Lehmann's bounds on three ¹Ag levels of He₅⁸⁺ (flat bow tie, R = 1.25 bohr)

Two electrons move in the continuum around fixed nuclei: the equilateral triangles He(1)–He(2)–He(3) and He(1)–He(4)–He(5), of side R, point in opposite directions from He(1), in one plane, with He(2) on the same side as He(4), where R = 1.25. In atomic units Ĥ = h₁ + h₂ + 1/r₁₂, with h = −∇²/2 − 2/r_He(1) − 2/r_He(2) − 2/r_He(3) − 2/r_He(4) − 2/r_He(5). Energies omit the nuclear repulsion, 6·4/1.25 + 2·4/2.165 + 2·4/2.5 ≈ 26.095. The point group is D2h, with He(1) at (0, 0, 0) and He(2) at (−1.08, 0.63, 0) and the others placed by symmetry. In the sector ¹Ag (totally symmetric), the levels are E₀ ≤ E₁ ≤ …, with each multiplet counted once. Enclose the lowest few together.

Energy bounds are rounded outwards (lower ones and ρ down, upper ones up), and certified gaps are rounded up. Heights above E₀ and their percentages come from the printed bounds.

The states of h below −2.79 are counted by the eigenvalues above 1 of its Birman–Schwinger kernel. Expanding that in 1925 Sturmians, with a bound on the rest, shows that eigenvalue number 21 is at most 0.957, so there are only 20: 5×ag + 4×b₃u + 3×b₂u + 2×b₁g + 3×b₁u + b₂g + b₃g + au. Gaussian orbitals |i⟩ approximate those, and ag + b₂g + b₃u + b₂u more allow for correlation. Bounds on their residuals prove h ≥ Σ eᵢ|i⟩⟨i| − 2.79(1 − P), where P projects on all 24. These are the main ones used below, with their radius about the centre of charge, their mean inverse distance from each kind of centre (which shows where they sit) and their e:

orbital | √⟨r²⟩ | ⟨1/r_He(1)⟩ | ⟨1/r_He(2)⟩ | e
1ag | 0.859 | 1.91 | 0.87 | −8.547
1b₃u | 1.26 | 0.92 | 1.02 | −7.339
1b₂u | 1.30 | 0.90 | 0.94 | −6.315
2ag | 1.31 | 1.43 | 0.94 | −6.162
3ag | 1.7 | 0.80 | 0.62 | −4.288
4ag | 1.8 | 0.67 | 0.58 | −3.786

Without repulsion a configuration has its bare energy, the sum of its e. A state with an electron outside P is only known to lie above −8.547 − 2.79 = −11.337, a ceiling on every bound from these orbitals. Bazley's projection restores part of the repulsion: by Cauchy–Schwarz, 1/r₁₂ is at least the operator that is (Q r₁₂ Q)⁻¹ on a set Q of configurations and 0 elsewhere, so that replacement lowers every level.

Alone in Q, a configuration is lifted by 1/⟨r₁₂⟩, which is less than its true ⟨1/r₁₂⟩, while the others stay at their bare energies. The lowest few are:

sector | configuration | bare | ⟨r₁₂⟩ | bare + 1/⟨r₁₂⟩ | ⟨1/r₁₂⟩
¹Ag | (1ag)² | −8.547 − 8.547 = −17.094 | 1.099 | −16.18 | 1.22
¹Ag | 1ag 2ag | −8.547 − 6.162 = −14.709 | 1.350 | −13.97 | 1.17
¹Ag | (1b₃u)² | −7.339 − 7.339 = −14.678 | 1.605 | −14.05 | 0.895
¹Ag | 1ag 3ag | −8.547 − 4.288 = −12.835 | 1.732 | −12.26 | 0.742
¹Ag | (1b₂u)² | −6.315 − 6.315 = −12.630 | 1.692 | −12.04 | 0.797
¹Ag | 1ag 4ag | −8.547 − 3.786 = −12.333 | 1.851 | −11.79 | 0.653
¹Ag | (2ag)² | −6.162 − 6.162 = −12.324 | 1.650 | −11.72 | 0.882

That projection supplies a ρ ≤ Eₙ. Take the lowest n Ritz functions ψ of K correlated Gaussians, with upper bounds λ and residuals r = (Ĥ − λ)ψ. If their matrix of (Ĥ − x)(Ĥ − ρ) has k negative eigenvalues, then at least k levels lie between x and ρ, so Eₙ₋ₖ > x. That is Lehmann's bound. Even with half its kinetic energy, h is certified to stay above −11.3. So with T the electrons' kinetic energy and any s > 0, Ĥ + c ≥ (T + s)/2 for c = 22.6 + s/2. Dividing the product by Ĥ + c gives a weighted bound, in which (ρ + c)μ takes the place of ‖r‖² when x is near λ, for a certified μ ≥ 2⟨r|(T + s)⁻¹|r⟩. For comparison, "one by one" estimates the gap from applying that to single functions from the top down, each taking as its ρ the better of the result for the level above and Bazley's bound on it.

¹Ag has 6·7/2 (ag⊗ag) + 5·6/2 (b₃u⊗b₃u) + 4·5/2 (b₂u⊗b₂u) + 2·3/2 (b₁g⊗b₁g) + 3·4/2 (b₁u⊗b₁u) + 2·3/2 (b₂g⊗b₂g) + 1·2/2 (b₃g⊗b₃g) + 1·2/2 (au⊗au) = 60 configurations. With Q made from the lowest orbitals:

orbitals | size of Q | E₀ ≥ | E₁ ≥ | E₂ ≥ | E₃ ≥
1 | 1 | −16.185 | −14.709 | −14.678 | −12.835
2 | 2 | −16.159 | −14.709 | −14.019 | −12.835
3 | 3 | −16.150 | −14.709 | −14.018 | −12.835
4 | 5 | −16.103 | −14.066 | −13.697 | −12.835
6 | 7 | −16.096 | −14.060 | −13.684 | −12.835
9 | 13 | −16.084 | −14.054 | −13.666 | −12.333
13 | 23 | −16.077 | −14.037 | −13.664 | −12.239
20 | 43 | −16.070 | −14.027 | −13.626 | −12.231
22 | 51 | −16.062 | −14.020 | −13.616 | −12.204
24 | 60 | −16.055 | −14.010 | −13.609 | −12.203

Take n = 3, ρ = −12.203, s = 5 and c = 25.1. In brackets is each Ritz value's gap to its weighted lower bound, with both rounded outwards:

K | λ₀ | λ₁ | λ₂ | seconds
6 | −15.844 (1.424) | −13.791 (2.601) | −13.214 (2.234) | 0.7
12 | −15.955 (0.274) | −13.857 (1.127) | −13.409 (0.981) | 1.4
24 | −15.982 (0.081) | −13.937 (0.321) | −13.454 (0.302) | 3.0
48 | −15.991 (0.017) | −13.956 (0.055) | −13.466 (0.075) | 9.7
96 | −15.9932 (0.0029) | −13.9591 (0.0073) | −13.469 (0.015) | 33
192 | −15.99357 (0.00036) | −13.9594 (0.0012) | −13.4699 (0.0016) | 120

At K = 192, the certified gaps compare with the estimates from the matrix's diagonal alone:

level | ‖r‖²/(ρ − λ) | unweighted gap | μ(ρ + c)/(ρ − λ) | weighted gap | one by one
E₀ | 0.440/3.79057 ≈ 0.12 | 0.12 | 0.000102·12.897/3.79057 ≈ 0.00035 | 0.00036 | 0.00056
E₁ | 0.532/1.7564 ≈ 0.30 | 0.31 | 0.000145·12.897/1.7564 ≈ 0.0011 | 0.0012 | 0.0035
E₂ | 0.490/1.2669 ≈ 0.39 | 0.39 | 0.000152·12.897/1.2669 ≈ 0.0015 | 0.0016 | 0.0015

level | leading configurations (uncertified) | best enclosure | height above E₀
E₀ | (1ag)² 96% | [−15.99393, −15.99357] | —
E₁ | (1b₃u)² 72%, 1ag 2ag 22% | [−13.9606, −13.9594] | [2.03297, 2.03453] (±0.038%)
E₂ | 1ag 2ag 72%, (1b₃u)² 24% | [−13.4715, −13.4699] | [2.52207, 2.52403] (±0.039%)